Four spins coupled to two boson modes

X and Z are Pauli matrices, a string is a product of them, and a₁ and a₂ annihilate bosons. Enclose the lowest eigenvalue E₀ of
  (a) H = −Z₂Z₃ − X₁ − X₂ − X₃ − 3X₄ + a₁†a₁ + (a₁ + a₁†)(2Z₁ + Z₃ + Z₄) + a₂†a₂ + (a₂ + a₂†)(2Z₂ + Z₃)
  (b) H = Z₂Z₃ − 2X₁ − X₂ − 3X₃ − 4X₄ + 2a₁†a₁ + (a₁ + a₁†)(Z₁ + Z₃ + 2Z₄) + a₂†a₂ + (a₂ + a₂†)(Z₂ + 2Z₃)
  (c) H = Z₂Z₃ − 3X₁ − 2X₂ − X₃ − 3X₄ + a₁†a₁ + (a₁ + a₁†)(2Z₁ + Z₃ + Z₄) + a₂†a₂ + (a₂ + a₂†)(−Z₂ + 2Z₃)
  (d) H = −2Z₂Z₃ − 4X₁ − 4X₂ − X₃ − X₄ + 2a₁†a₁ + (a₁ + a₁†)(2Z₁ + Z₃ + Z₄) + 2a₂†a₂ + (a₂ + a₂†)(2Z₂ + 2Z₃)

Bounds are rounded outwards (lower ones down, upper ones up). Percentages come from the rounded numbers as printed.

(a) A mode of frequency ω that couples to a spin operator Q has ωa†a + (a + a†)Q = ω(a + Q/ω)†(a + Q/ω) − Q²/ω. The first term is nonnegative, and is dropped. Here Q²/ω is
  (2Z₁ + Z₃ + Z₄)²/1 = 6 + 4Z₁Z₃ + 4Z₁Z₄ + 2Z₃Z₄, for a₁
  (2Z₂ + Z₃)²/1 = 5 + 4Z₂Z₃, for a₂
so H ≥ −11 + K, with K = −5Z₂Z₃ − X₁ − X₂ − X₃ − 3X₄ − 4Z₁Z₃ − 4Z₁Z₄ − 2Z₃Z₄. On any set of mutually anticommuting strings P, Σ⟨P⟩² ≤ 1, because the operator Σ⟨P⟩P has the mean Σ⟨P⟩² and squares to that same number. These inequalities can be added with weights. The weighted sets
  3 × {X₁, Z₁Z₃}
  1 × {X₃, Z₁Z₃}
  3 × {Z₂Z₃, X₂}
  2 × {Z₂Z₃, X₃}
  4 × {X₄, Z₁Z₄}
  2 × {X₄, Z₃Z₄}
add up to 5⟨Z₂Z₃⟩² + 3⟨X₁⟩² + 3⟨X₂⟩² + 3⟨X₃⟩² + 6⟨X₄⟩² + 4⟨Z₁Z₃⟩² + 4⟨Z₁Z₄⟩² + 2⟨Z₃Z₄⟩² ≤ 15. By Cauchy–Schwarz, with each squared coupling divided by its coefficient in that sum,
  ⟨K⟩² ≤ 15·(25/5 + 1/3 + 1/3 + 1/3 + 9/6 + 16/4 + 16/4 + 4/2) = 525/2,
so E₀ ≥ −11 − 5√42/2 ≥ −27.2019.

For an upper bound, give the spins (⟨Z⟩, ⟨X⟩) = (1, 0), (1, 0), (1, 0), (0.96, 0.28), so that ⟨Q⟩ is 3.96 for a₁ and 3 for a₂. A coherent state with a = −⟨Q⟩/ω adds −⟨Q⟩²/ω, and ⟨H⟩ = −1 − 3·0.28 − 15.6816 − 9 = −26.5216.

Hence −27.2019 ≤ E₀ ≤ −26.5216, a gap of 2.6% of the trial energy's depth below the mean over all spin states with no bosons (at 0).

(b) Here Q²/ω is
  (Z₁ + Z₃ + 2Z₄)²/2 = 3 + Z₁Z₃ + 2Z₁Z₄ + 2Z₃Z₄, for a₁
  (Z₂ + 2Z₃)²/1 = 5 + 4Z₂Z₃, for a₂
so H ≥ −8 + K, with K = −3Z₂Z₃ − 2X₁ − X₂ − 3X₃ − 4X₄ − Z₁Z₃ − 2Z₁Z₄ − 2Z₃Z₄. The weighted sets
  4 × {X₁, Z₁Z₃}
  3 × {Z₂Z₃, X₂}
  8 × {Z₂Z₃, X₃}
  2 × {X₁, Z₁Z₄}
  5 × {X₄, Z₁Z₄}
  1 × {X₃, Z₃Z₄}
  7 × {X₄, Z₃Z₄}
add up to 11⟨Z₂Z₃⟩² + 6⟨X₁⟩² + 3⟨X₂⟩² + 9⟨X₃⟩² + 12⟨X₄⟩² + 4⟨Z₁Z₃⟩² + 7⟨Z₁Z₄⟩² + 8⟨Z₃Z₄⟩² ≤ 30. By Cauchy–Schwarz,
  ⟨K⟩² ≤ 30·(9/11 + 4/6 + 1/3 + 9/9 + 16/12 + 1/4 + 4/7 + 4/8) = 25285/154,
so E₀ ≥ −20.8136.

For an upper bound, give the spins (⟨Z⟩, ⟨X⟩) = (0.8, 0.6), (0.96, 0.28), (0.96, 0.28), (0.8, 0.6), so that ⟨Q⟩ is 3.36 for a₁ and 2.88 for a₂. Then ⟨H⟩ = 0.96·0.96 − 2·0.6 − 0.28 − 3·0.28 − 4·0.6 − 0.5·11.2896 − 8.2944 = −17.7376.

Hence −20.8136 ≤ E₀ ≤ −17.7376, a gap of 17% of the trial energy's depth below the mean over all spin states with no bosons (at 0).

(c) Here Q²/ω is
  (2Z₁ + Z₃ + Z₄)²/1 = 6 + 4Z₁Z₃ + 4Z₁Z₄ + 2Z₃Z₄, for a₁
  (−Z₂ + 2Z₃)²/1 = 5 − 4Z₂Z₃, for a₂
so H ≥ −11 + K, with K = 5Z₂Z₃ − 3X₁ − 2X₂ − X₃ − 3X₄ − 4Z₁Z₃ − 4Z₁Z₄ − 2Z₃Z₄. The weighted sets
  4 × {X₁, Z₁Z₃}
  3 × {Z₂Z₃, X₂}
  2 × {Z₂Z₃, X₃}
  1 × {X₁, Z₁Z₄}
  3 × {X₄, Z₁Z₄}
  2 × {X₄, Z₃Z₄}
add up to 5⟨Z₂Z₃⟩² + 5⟨X₁⟩² + 3⟨X₂⟩² + 2⟨X₃⟩² + 5⟨X₄⟩² + 4⟨Z₁Z₃⟩² + 4⟨Z₁Z₄⟩² + 2⟨Z₃Z₄⟩² ≤ 15. By Cauchy–Schwarz,
  ⟨K⟩² ≤ 15·(25/5 + 9/5 + 4/3 + 1/2 + 9/5 + 16/4 + 16/4 + 4/2) = 613/2,
so E₀ ≥ −11 − √1226/2 ≥ −28.5072.

For an upper bound, give the spins (⟨Z⟩, ⟨X⟩) = (0.96, 0.28), (−0.96, 0.28), (1, 0), (0.96, 0.28), so that ⟨Q⟩ is 3.88 for a₁ and 2.96 for a₂. Then ⟨H⟩ = −0.96 − 3·0.28 − 2·0.28 − 3·0.28 − 15.0544 − 8.7616 = −27.016.

Hence −28.5072 ≤ E₀ ≤ −27.016, a gap of 5.5% of the trial energy's depth below the mean over all spin states with no bosons (at 0).

(d) Here Q²/ω is
  (2Z₁ + Z₃ + Z₄)²/2 = 3 + 2Z₁Z₃ + 2Z₁Z₄ + Z₃Z₄, for a₁
  (2Z₂ + 2Z₃)²/2 = 4 + 4Z₂Z₃, for a₂
so H ≥ −7 + K, with K = −6Z₂Z₃ − 4X₁ − 4X₂ − X₃ − X₄ − 2Z₁Z₃ − 2Z₁Z₄ − Z₃Z₄. The weighted sets
  2 × {X₁, Z₁Z₃}
  4 × {Z₂Z₃, X₂}
  1 × {Z₂Z₃, X₃}
  2 × {X₁, Z₁Z₄}
  1 × {X₄, Z₃Z₄}
add up to 5⟨Z₂Z₃⟩² + 4⟨X₁⟩² + 4⟨X₂⟩² + ⟨X₃⟩² + ⟨X₄⟩² + 2⟨Z₁Z₃⟩² + 2⟨Z₁Z₄⟩² + ⟨Z₃Z₄⟩² ≤ 10. By Cauchy–Schwarz,
  ⟨K⟩² ≤ 10·(36/5 + 16/4 + 16/4 + 1 + 1 + 4/2 + 4/2 + 1) = 222,
so E₀ ≥ −7 − √222 ≥ −21.8997.

For an upper bound, give the spins (⟨Z⟩, ⟨X⟩) = (0.8, 0.6), (0.96, 0.28), (1, 0), (0.96, 0.28), so that ⟨Q⟩ is 3.56 for a₁ and 3.92 for a₂. Then ⟨H⟩ = −2·0.96 − 4·0.6 − 4·0.28 − 0.28 − 0.5·12.6736 − 0.5·15.3664 = −19.74.

Hence −21.8997 ≤ E₀ ≤ −19.74, a gap of 11% of the trial energy's depth below the mean over all spin states with no bosons (at 0).